Local energies for a lattice exciton on two tetrahedra that share an edge

The bonds ⟨ij⟩ are 1–2, 1–3, 1–4, 2–3, 2–4, 3–4, 3–5, 3–6, 4–5, 4–6, 5–6. An electron hops with amplitude −t and a hole with −t′. They have energy U on the same site and V on bonded sites. Enclose the lowest eigenvalue E₀ for
  (a) t = 1; t′ = 1; U = −8; V = 0
  (b) t = 3 on 3–4 and 1 elsewhere; t′ = 2 on 1–2, 3–4, 5–6 and 4 elsewhere; U = −4; V = −2

Bounds are rounded outwards (lower ones down, upper ones up). Percentages come from the rounded numbers as printed.

(a) Let ψ depend on the particles' sites, in the order named. No off-diagonal element is positive, so by Perron–Frobenius some ground state is nonnegative and has every symmetry. Up to the site permutations (1 5 2 6), (1 2) and (3 4), the amplitudes (with their weights) are ψ₁ on [1,1] (4), ψ₂ on [1,2] (4), ψ₃ on [1,3] (8), ψ₄ on [1,5] (8), ψ₅ on [3,1] (8), ψ₆ on [3,3] (2), ψ₇ on [3,4] (2). The weight w counts the configurations that share an amplitude. H is symmetric for the squared norm Σ wψ², and ⟨H⟩ = Σ wψ(Hψ)/Σ wψ². On the amplitudes, H acts as
  (Hψ)₁ = −8ψ₁ − 2ψ₂ − 2ψ₃ − 2ψ₅
  (Hψ)₂ = −2ψ₁ − 2ψ₃ − 2ψ₅
  (Hψ)₃ = −ψ₁ − ψ₂ − 2ψ₃ − 2ψ₄ − ψ₆ − ψ₇
  (Hψ)₄ = −2ψ₃ − 2ψ₄ − 2ψ₅
  (Hψ)₅ = −ψ₁ − ψ₂ − 2ψ₄ − 2ψ₅ − ψ₆ − ψ₇
  (Hψ)₆ = −4ψ₃ − 4ψ₅ − 8ψ₆ − 2ψ₇
  (Hψ)₇ = −4ψ₃ − 4ψ₅ − 2ψ₆
The row sums are −14, −6, −8, −6, −8, −18, −10, so E₀ ≥ −18 (Gershgorin).

For any positive ψ, the lowest level is a weighted average of the entry-by-entry ratios Hψ/ψ, as the overlap of ψ with that nonnegative ground state shows. So the least ratio is a lower bound (Barta), while ⟨H⟩ is an upper bound. ψ = (4, 2, 2, 1, 2, 6, 3) gives Hψ = (−44, −16, −21, −10, −21, −70, −28), with ratios of about −11, −8, −10.5, −10, −10.5, −11.67, −9.33. The least gives E₀ ≥ −35/3 ≥ −11.6667, and ⟨H⟩ = (−704 − 128 − 336 − 80 − 336 − 840 − 168)/(64 + 16 + 32 + 8 + 32 + 72 + 18) = −1296/121 ≤ −10.7107.

ψ = (8, 3, 4, 2, 4, 15, 6) gives Hψ = (−86, −32, −44, −20, −44, −164, −62), with ratios of about −10.75, −10.67, −11, −10, −11, −10.93, −10.33. The least gives E₀ ≥ −11, and ⟨H⟩ = (−2752 − 384 − 1408 − 320 − 1408 − 4920 − 744)/(256 + 36 + 128 + 32 + 128 + 450 + 72) = −5968/551 ≤ −10.8312.

ψ = (21, 8, 11, 5, 11, 42, 16) gives Hψ = (−228, −86, −119, −54, −119, −456, −172), with ratios of about −10.86, −10.75, −10.82, −10.8, −10.82, −10.86, −10.75. The least gives E₀ ≥ −76/7 ≥ −10.8572, and ⟨H⟩ = (−19152 − 2752 − 10472 − 2160 − 10472 − 38304 − 5504)/(1764 + 256 + 968 + 200 + 968 + 3528 + 512) ≤ −10.8365.

Hence −10.8572 ≤ E₀ ≤ −10.8365, a gap of 0.73% of the trial energy's depth below the best unsymmetrized configuration (at −8). Numerically (uncertified) E₀ ≈ −10.8366, so the lower bound has over 99% of the slack.

(b) Now
  (Hψ)₁ = −4ψ₁ − 3ψ₂ − 8ψ₃ − 2ψ₅
  (Hψ)₂ = −3ψ₁ − 2ψ₂ − 8ψ₃ − 2ψ₅
  (Hψ)₃ = −4ψ₁ − 4ψ₂ − 5ψ₃ − 8ψ₄ − ψ₆ − ψ₇
  (Hψ)₄ = −8ψ₃ − 3ψ₄ − 2ψ₅
  (Hψ)₅ = −ψ₁ − ψ₂ − 2ψ₄ − 7ψ₅ − 4ψ₆ − 4ψ₇
  (Hψ)₆ = −4ψ₃ − 16ψ₅ − 4ψ₆ − 5ψ₇
  (Hψ)₇ = −4ψ₃ − 16ψ₅ − 5ψ₆ − 2ψ₇
The row sums are −17, −15, −23, −13, −19, −29, −27, so E₀ ≥ −29.

ψ = (3, 3, 3, 2, 4, 6, 6) gives Hψ = (−53, −47, −67, −38, −86, −130, −118), with ratios of about −17.67, −15.67, −22.33, −19, −21.5, −21.67, −19.67. The least gives E₀ ≥ −67/3 ≥ −22.3334, and ⟨H⟩ = (−636 − 564 − 1608 − 608 − 2752 − 1560 − 1416)/(36 + 36 + 72 + 32 + 128 + 72 + 72) = −1143/56 ≤ −20.4107.

ψ = (4, 4, 5, 3, 7, 11, 10) gives Hψ = (−82, −74, −102, −63, −147, −226, −207), with ratios of about −20.5, −18.5, −20.4, −21, −21, −20.55, −20.7. The least gives E₀ ≥ −21, and ⟨H⟩ = (−1312 − 1184 − 4080 − 1512 − 8232 − 4972 − 4140)/(64 + 64 + 200 + 72 + 392 + 242 + 200) ≤ −20.6094.

ψ = (28, 26, 35, 22, 53, 82, 75) gives Hψ = (−576, −522, −724, −452, −1097, −1691, −1548), with ratios of about −20.57, −20.08, −20.69, −20.55, −20.70, −20.62, −20.64. The least gives E₀ ≥ −1097/53 ≥ −20.6982, and ⟨H⟩ = (−64512 − 54288 − 202720 − 79552 − 465128 − 277324 − 232200)/(3136 + 2704 + 9800 + 3872 + 22472 + 13448 + 11250) ≤ −20.6311.

Hence −20.6982 ≤ E₀ ≤ −20.6311, a gap of 0.40% of the trial energy's depth below the best unsymmetrized configuration (at −4). Numerically E₀ ≈ −20.6321, so the lower bound has 99% of the slack.